Boundary terms in a cluster bound for the t–J model on the triangular lattice at n = 2/5

Spin-½ electrons move on an infinite two-dimensional lattice, and the operators c are projected so that no site is doubly occupied. The bond vectors, in the lattice basis, are (1,0), (0,1), (1,1). Each site has six bonds.

  H = Σ_bonds [−t T_ij + J(S_i·S_j − (1/4) n_i n_j)],

with T_ij = Σ_σ (c†_iσ c_jσ + h.c.), n_i = n_i↑ + n_i↓ and S_i the spin at i. Here t = −1 and J = 1. There are n = 2/5 electrons per site, and e is the ground-state energy per site.

Take the cluster 00 01 10 11 12 21 22, with sites numbered 1 to 7 in that order. Sites are named by position, so 10 is the site at (1,0). Which equalities between the means of equivalent operators raise its lower bound on e most, once the weights of H's own terms are optimized?

Bounds are rounded outwards (lower ones down, upper ones up). Gaps and percentages come from the printed numbers.

Averaging a ground state over the lattice's symmetries keeps its energy and gives equivalent terms equal means. So if a cluster operator h has the same total coefficient, for each type of term, as one cell of H − μ Σ n_i, then e − 0.4μ = ⟨h⟩, which is at least the lowest level λ of h over all sectors of particle number and Sᶻ. Each bound has its own best μ, and a cluster's means refer to a mixture of the lowest states of h with the right density. The cluster has the bonds 12 13 14 24 25 34 36 45 46 47 57 67. Equal weights give
  h = 0.25(T_12 + T_13 + T_14 + T_24 + T_25 + T_34 + T_36 + T_45 + T_46 + T_47 + T_57 + T_67) + 0.25(S_1·S_2 + S_1·S_3 + S_1·S_4 + S_2·S_4 + S_2·S_5 + S_3·S_4 + S_3·S_6 + S_4·S_5 + S_4·S_6 + S_4·S_7 + S_5·S_7 + S_6·S_7) − 0.0625(n_1 n_2 + n_1 n_3 + n_1 n_4 + n_2 n_4 + n_2 n_5 + n_3 n_4 + n_3 n_6 + n_4 n_5 + n_4 n_6 + n_4 n_7 + n_5 n_7 + n_6 n_7) − μ[(1/7)(n_1 + n_2 + n_3 + n_4 + n_5 + n_6 + n_7)],
and e ≥ −1.2970 at μ ≈ −2.60. The largest sector has 210 states. Some of the means that should agree are (uncertified)
  T_12 −0.444, T_14 −0.313;
  n_1 n_2 0.069, n_1 n_4 0.224;
  n_1 0.341, n_4 0.753.
The optimized weights, at μ = −2.62, round to
  h = 0.99(T_12 + T_13 + T_25 + T_36 + T_57 + T_67)/6 + 2.01(T_14 + T_24 + T_34 + T_45 + T_46 + T_47)/6 + 0.87(S_1·S_2 + S_1·S_3 + S_2·S_5 + S_3·S_6 + S_5·S_7 + S_6·S_7)/6 + 2.13(S_1·S_4 + S_2·S_4 + S_3·S_4 + S_4·S_5 + S_4·S_6 + S_4·S_7)/6 − 0.29(n_1 n_2 + n_1 n_3 + n_2 n_5 + n_3 n_6 + n_5 n_7 + n_6 n_7)/6 − 0.46(n_1 n_4 + n_2 n_4 + n_3 n_4 + n_4 n_5 + n_4 n_6 + n_4 n_7)/6 + 1.65(n_1 + n_2 + n_3 + n_5 + n_6 + n_7)/6 + 0.97 n_4.
With 0, 1, 2, … electrons the lowest levels are about 0.00, −0.06, −0.109, −0.109, −0.06, 0.09, 0.31, 1.21. The proved minimum gives e ≥ −0.1091 − 2.62 × 0.4 = −1.1571. A separate certificate, not shown, has less rounded coefficients, and its own minimum over all particle numbers gives −1.1569.

Upper bounds come from trial states. Uncorrelated sites, filled at random, have energy −0.12. A Fermi sea with one fixed spin direction on each site (a net spin of 0.20 per site) gives e ≤ −0.8724. Separate strips holding 5/6 of the bonds, in matrix-product states of bond dimension 120, give e ≤ −0.8972. A gap is the distance from a lower bound to −0.8972, relative to the energy −0.12 + 0.8972 = 0.7772 gained over the uncorrelated sites.

If operators F and G are equivalent in the lattice, a multiple of F − G may be added to h, and the best one forces ⟨F⟩ = ⟨G⟩. Below, operators are averaged over the permutations generated by (2 3)(5 6) and (1 2)(3 5)(6 7). We write S_ij = ½ c†_i σ c_j + h.c. (σ being the Pauli matrices). For the five types of operator whose means disagree most, among simple ones on up to three orbitals, imposing just the most violated relation gives
  S_4·S_12 − S_1·S_24, with mean 0.038: e ≥ −1.1455;
  n_1 T_24 − n_4 T_12, with mean 0.033: e ≥ −1.1506;
  n_1 T_23 − n_4 T_15, with mean 0.016: e ≥ −1.1534;
  S_1·S_25 − S_1·S_45, with mean 0.011: e ≥ −1.1534;
  n_1 S_2·S_4 − n_4 S_1·S_2, with mean 0.009: e ≥ −1.1410.
Each step below makes such trials and keeps the best, reoptimizing all coefficients. An arrow is a translation, and ~ another symmetry.
step | F | G | their sites | ⟨F⟩, ⟨G⟩ before | both after | lower bound | its rise as a share of the starting gap
1 | n_1 S_2·S_4 | n_4 S_1·S_2 | 00 01 11 ~ 11 00 01 | 0.000, −0.009 | −0.004 | −1.1410 | 6.1%
2 | n_1 n_4 n_5 | n_1 n_2 n_3 | 00 11 12 ~ 00 01 10 | 0.033, 0.028 | 0.032 | −1.1385 | 1.0%
3 | S_1·S_25 | S_1·S_45 | 00 01 12 ~ 00 11 12 | 0.057, 0.048 | 0.053 | −1.1378 | 0.3%
4 | S_4·S_12 | S_1·S_24 | 11 00 01 ~ 00 01 11 | 0.003, −0.007 | 0.003 | −1.1369 | 0.3%
5 | n_1 T_45 | n_1 T_25 | 00 11 12 ~ 00 01 12 | −0.076, −0.081 | −0.078 | −1.1365 | 0.2%
6 | n_1 T_23 | n_4 T_15 | 00 01 10 ~ 11 00 12 | 0.175, 0.169 | 0.165 | −1.1362 | 0.1%
7 | S_1·S_23 | S_4·S_15 | 00 01 10 ~ 11 00 12 | −0.028, −0.031 | −0.033 | −1.1355 | 0.3%

At step 2 the largest mismatch, 0.019 between n_1 T_23 and n_4 T_15, would have gained 0.0010, against 0.0025 for the one kept.

Optimizing the weights of H's terms imposes 4 relations and gives −1.1569. Whole families add to that:
family | more relations | lower bound | share of that gap closed
+ n_k S_i·S_j | 3 | −1.1385 | 7.1%
+ S_k·S_ij | 3 | −1.1402 | 6.4%
+ n_k T_ij | 3 | −1.1423 | 5.6%
+ n_k n_i n_j | 1 | −1.1542 | 1.0%
+ the families on up to three orbitals together | 10 | −1.1353 | 8.3%
The single families' largest mismatches at the optimized weights are n_1 S_2·S_4 0.000 against n_4 S_1·S_2 −0.009; S_4·S_12 0.006 against S_1·S_24 −0.032; n_1 T_24 −0.174 against n_4 T_12 −0.207; n_1 n_4 n_5 0.029 against n_1 n_2 n_3 0.024.
The last row took 0.2 s from a warm start, and the seven chosen relations reach 99.1% of its gain over their starting point.

The gap 0.2381 of the best bound splits among the terms of H by the difference of their uncertified means:
term | coefficient per site | mean in the bound | in the best trial state | part of the gap
T_ij | 3 | −0.325 | −0.243 | 0.246
S_i·S_j | 3 | −0.021 | −0.022 | −0.003
n_i n_j | −0.75 | 0.130 | 0.137 | −0.005

Result: −1.1353 ≤ e ≤ −0.8972, a gap of 31%. The lower bound comes from adding the families on up to three orbitals together, by a separate certificate that is not shown. The best mean-field energy found, −0.8724, is too high by 0.0248 to 0.2629.